Building Bazley's bound for ¹A₁g, ³T₁u and ¹T₁u in H₇⁵⁺ (centred octahedron, R = 1.25 bohr)

Two electrons move in the continuum around fixed nuclei: H(2) and H(3) are the poles of a regular octahedron and H(4), H(5), H(6) and H(7) go round its equator, all at a distance R from H(1) at its centre, where R = 1.25. In atomic units Ĥ = h₁ + h₂ + 1/r₁₂, with h = −∇²/2 − 1/r_H(1) − 1/r_H(2) − 1/r_H(3) − 1/r_H(4) − 1/r_H(5) − 1/r_H(6) − 1/r_H(7). Energies omit the nuclear repulsion, 6·1/1.25 + 12·1/1.7678 + 3·1/2.5 ≈ 12.788. The point group is Oh, with H(1) at (0, 0, 0) and H(2) at (0, 1.25, 0) and the others placed by symmetry. In each of the sectors ¹A₁g (totally symmetric), ³T₁u (transforming like z) and ¹T₁u, the levels are E₀ ≤ E₁ ≤ …, with each multiplet counted once. Which configurations carry the lower bound on E₀?

Bounds are rounded outwards (lower ones down, upper ones up). Gaps and percentages come from the printed numbers.

The states of h below −1.77 are counted by the eigenvalues above 1 of its Birman–Schwinger kernel. Expanding that in 980 Sturmians, with a bound on the rest, shows that eigenvalue number 14 is at most 0.946, so there are only 13: 2×a₁g + 2×t₁u + eg + t₂g. Gaussian orbitals |i⟩ approximate those, and a₁g + eg + t₂g more, marked °, allow for correlation. Bounds on their residuals prove h ≥ Σ eᵢ|i⟩⟨i| − 1.77(1 − P), where P projects on all 19. These are the main ones used below, with their radius about the centre of charge, their mean inverse distance from each kind of centre (which shows where they sit) and their e:

orbital | √⟨r²⟩ | ⟨1/r_H(1)⟩ | ⟨1/r_H(2)⟩ | e
1a₁g | 1.02 | 1.46 | 0.78 | −4.987
1t₁u | 1.46 | 0.83 | 0.72 | −3.581
2a₁g | 1.95 | 0.97 | 0.57 | −2.698
1eg | 1.78 | 0.65 | 0.68 | −2.671
1t₂g | 2.1 | 0.57 | 0.53 | −2.243
2t₁u | 2.8 | 0.48 | 0.42 | −1.870
3a₁g° | 2.1 | 1.35 | 0.63 | −1.477
2eg° | 2.2 | 0.61 | 0.64 | −1.292
2t₂g° | 2.3 | 0.65 | 0.54 | −1.145

Without repulsion a configuration has its bare energy, the sum of its e. A state with an electron outside P is only known to lie above −4.987 − 1.77 = −6.757, a ceiling on every bound from these orbitals. Bazley's projection restores part of the repulsion: by Cauchy–Schwarz, 1/r₁₂ is at least the operator that is (Q r₁₂ Q)⁻¹ on a set Q of configurations and 0 elsewhere, so that replacement lowers every level. A bound is set either by an eigenvalue of the matrix inside Q or by something left outside. Q starts from the lowest configuration. Each later step adds the lowest one outside if that holds the bound down, and otherwise the one that gains most at that step. The first few give a certificate: with their bare energies D on a diagonal and a rounded matrix M ≥ Q r₁₂ Q, completing squares in D + M⁻¹ − x leaves as many negative ones as there are eigenvalues below x. That is done with the exact M⁻¹ and shown rounded, without terms under 0.0005, and rounding M and x can leave it a little below the table's row for the same configurations. The conclusions use each table's last row, and not these short certificates.

¹A₁g has 3·4/2 (a₁g⊗a₁g) + 2·3/2 (t₁u⊗t₁u) + 2·3/2 (eg⊗eg) + 2·3/2 (t₂g⊗t₂g) = 15 configurations. From above, 32 correlated Gaussians give −9.0741, which leaves 0.8999 to recover from bare (1a₁g)².

added to Q | its bare energy | bound set by | E₀ ≥ | recovered
(1a₁g)² | −4.987 − 4.987 = −9.974 | Q's matrix | −9.218 | 84.0%
1a₁g 2a₁g | −4.987 − 2.698 = −7.685 | Q's matrix | −9.181 | 88.1%
(1t₁u)² | −3.581 − 3.581 = −7.162 | Q's matrix | −9.155 | 91.0%
1a₁g 3a₁g° | −4.987 − 1.477 = −6.464 | Q's matrix | −9.144 | 92.2%
1t₁u 2t₁u | −3.581 − 1.870 = −5.451 | Q's matrix | −9.139 | 92.8%
(2a₁g)² | −2.698 − 2.698 = −5.396 | Q's matrix | −9.135 | 93.2%
2a₁g 3a₁g° | −2.698 − 1.477 = −4.175 | Q's matrix | −9.130 | 93.8%
all 15 |  | Q's matrix | −9.122 | 94.7%

For the first three, with x = −9.157:

rows of M | rows of M⁻¹, to four decimals | diagonal of D + M⁻¹ − x
1.323  −0.404  0.357 | 0.8361  0.1459  −0.1324 | 0.0191
−0.404  1.969  −0.381 | 0.1459  0.5546  0.0868 | 2.0266
0.357  −0.381  1.835 | −0.1324  0.0868  0.5887 | 2.5837

The quadratic form is about 2.584(v₃ − 0.051v₁ + 0.034v₂)² + 2.024(v₂ + 0.074v₁)² + 0.0012v₁². Outside Q nothing is below the ceiling at −6.757, so E₀ ≥ −9.157, against the table's −9.155.

³T₁u has 3·2 (a₁g⊗t₁u) + 2·2 (t₁u⊗eg) + 2·2 (t₁u⊗t₂g) = 14 configurations. From above, 64 correlated Gaussians give −7.9726, which leaves 0.5954 to recover from bare 1a₁g 1t₁u.

added to Q | its bare energy | bound set by | E₀ ≥ | recovered
1a₁g 1t₁u | −4.987 − 3.581 = −8.568 | Q's matrix | −8.031 | 90.2%
1t₁u 2a₁g | −3.581 − 2.698 = −6.279 | Q's matrix | −8.016 | 92.7%
1a₁g 2t₁u | −4.987 − 1.870 = −6.857 | Q's matrix | −8.010 | 93.7%
1t₁u 1eg | −3.581 − 2.671 = −6.252 | Q's matrix | −8.006 | 94.4%
1t₁u 1t₂g | −3.581 − 2.243 = −5.824 | Q's matrix | −8.001 | 95.2%
1t₁u 3a₁g° | −3.581 − 1.477 = −5.058 | Q's matrix | −7.998 | 95.7%
1t₁u 2t₂g° | −3.581 − 1.145 = −4.726 | Q's matrix | −7.996 | 96.1%
all 14 |  | Q's matrix | −7.992 | 96.7%

For the first three, with x = −8.011:

rows of M | rows of M⁻¹, to four decimals | diagonal of D + M⁻¹ − x
1.862  −0.381  −0.303 | 0.5637  0.0861  0.0554 | 0.0067
−0.381  2.392  0.158 | 0.0861  0.4328  −0.0149 | 2.1648
−0.303  0.158  2.839 | 0.0554  −0.0149  0.3590 | 1.5130

The quadratic form is about 2.165(v₂ + 0.040v₁ − 0.007v₃)² + 1.513(v₃ + 0.037v₁)² + 0.0012v₁². Outside Q nothing is below the ceiling at −6.757, so E₀ ≥ −8.011, against the table's −8.010.

¹T₁u has 3·2 (a₁g⊗t₁u) + 2·2 (t₁u⊗eg) + 2·2 (t₁u⊗t₂g) = 14 configurations. From above, 64 correlated Gaussians give −7.7567, which leaves 0.8113 to recover from bare 1a₁g 1t₁u.

added to Q | its bare energy | bound set by | E₀ ≥ | recovered
1a₁g 1t₁u | −4.987 − 3.581 = −8.568 | Q's matrix | −7.878 | 85.0%
1a₁g 2t₁u | −4.987 − 1.870 = −6.857 | Q's matrix | −7.859 | 87.4%
1t₁u 1eg | −3.581 − 2.671 = −6.252 | Q's matrix | −7.842 | 89.5%
1t₁u 1t₂g | −3.581 − 2.243 = −5.824 | Q's matrix | −7.831 | 90.8%
1t₁u 2t₂g° | −3.581 − 1.145 = −4.726 | Q's matrix | −7.824 | 91.7%
1t₁u 2eg° | −3.581 − 1.292 = −4.873 | Q's matrix | −7.821 | 92.1%
1eg 2t₁u | −2.671 − 1.870 = −4.541 | Q's matrix | −7.819 | 92.3%
all 14 |  | Q's matrix | −7.817 | 92.6%

For the first three, with x = −7.842:

rows of M | rows of M⁻¹, to four decimals | diagonal of D + M⁻¹ − x
1.448  −0.379  −0.293 | 0.7400  0.0965  0.1195 | 0.0140
−0.379  2.816  0.073 | 0.0965  0.3681  0.0008 | 1.3531
−0.293  0.073  1.756 | 0.1195  0.0008  0.5894 | 2.1794

The quadratic form is about 2.179(v₃ + 0.055v₁)² + 1.353(v₂ + 0.071v₁)² + 0.0006v₁². Outside Q nothing is below the ceiling at −6.757, so E₀ ≥ −7.842.

Taking out of the full Q every configuration with an orbital of one symmetry lowers the bounds by:

orbitals | ¹A₁g | ³T₁u | ¹T₁u
a₁g | 0.852 (to bare (1a₁g)²) | 0.576 (to bare 1a₁g 1t₁u) | 0.751 (to bare 1a₁g 1t₁u)
t₁u | 0.037 | 0.576 (to bare 1a₁g 1t₁u) | 0.751 (to bare 1a₁g 1t₁u)
eg | 0.004 | 0.006 | 0.021
t₂g | 0.003 | 0.007 | 0.018

The full bounds took 24 s. In the vector that attains each (uncertified), the slack comes from the projected repulsion and from replacing h by e. Those two parts reach from the unrounded bound up to that vector's own true energy, and so need not add up to the gap to the Gaussians' upper bound. That gap is also given relative to the ionization energy (the ion's ground energy, from a separate trial function, less this level's upper bound: −4.986 + 9.074 = 4.088 for ¹A₁g, −4.986 + 7.972 = 2.986 for ³T₁u, −4.986 + 7.756 = 2.770 for ¹T₁u).

sector | leading weights | true − projected repulsion | ⟨h₁ + h₂⟩ − bare | gap
¹A₁g | (1a₁g)² 0.984, 1a₁g 2a₁g 0.0094, (1t₁u)² 0.0044 | 0.8702 − 0.8122 = 0.0580 | 0.0026 | 0.0479 (1.2%)
³T₁u | 1a₁g 1t₁u 0.995, 1t₁u 2a₁g 0.0020, 1a₁g 2t₁u 0.0016 | 0.5869 − 0.5651 = 0.0218 | 0.0013 | 0.0194 (0.65%)
¹T₁u | 1a₁g 1t₁u 0.988, 1a₁g 2t₁u 0.0063, 1t₁u 1eg 0.0035 | 0.8097 − 0.7263 = 0.0834 | 0.0014 | 0.0603 (2.2%)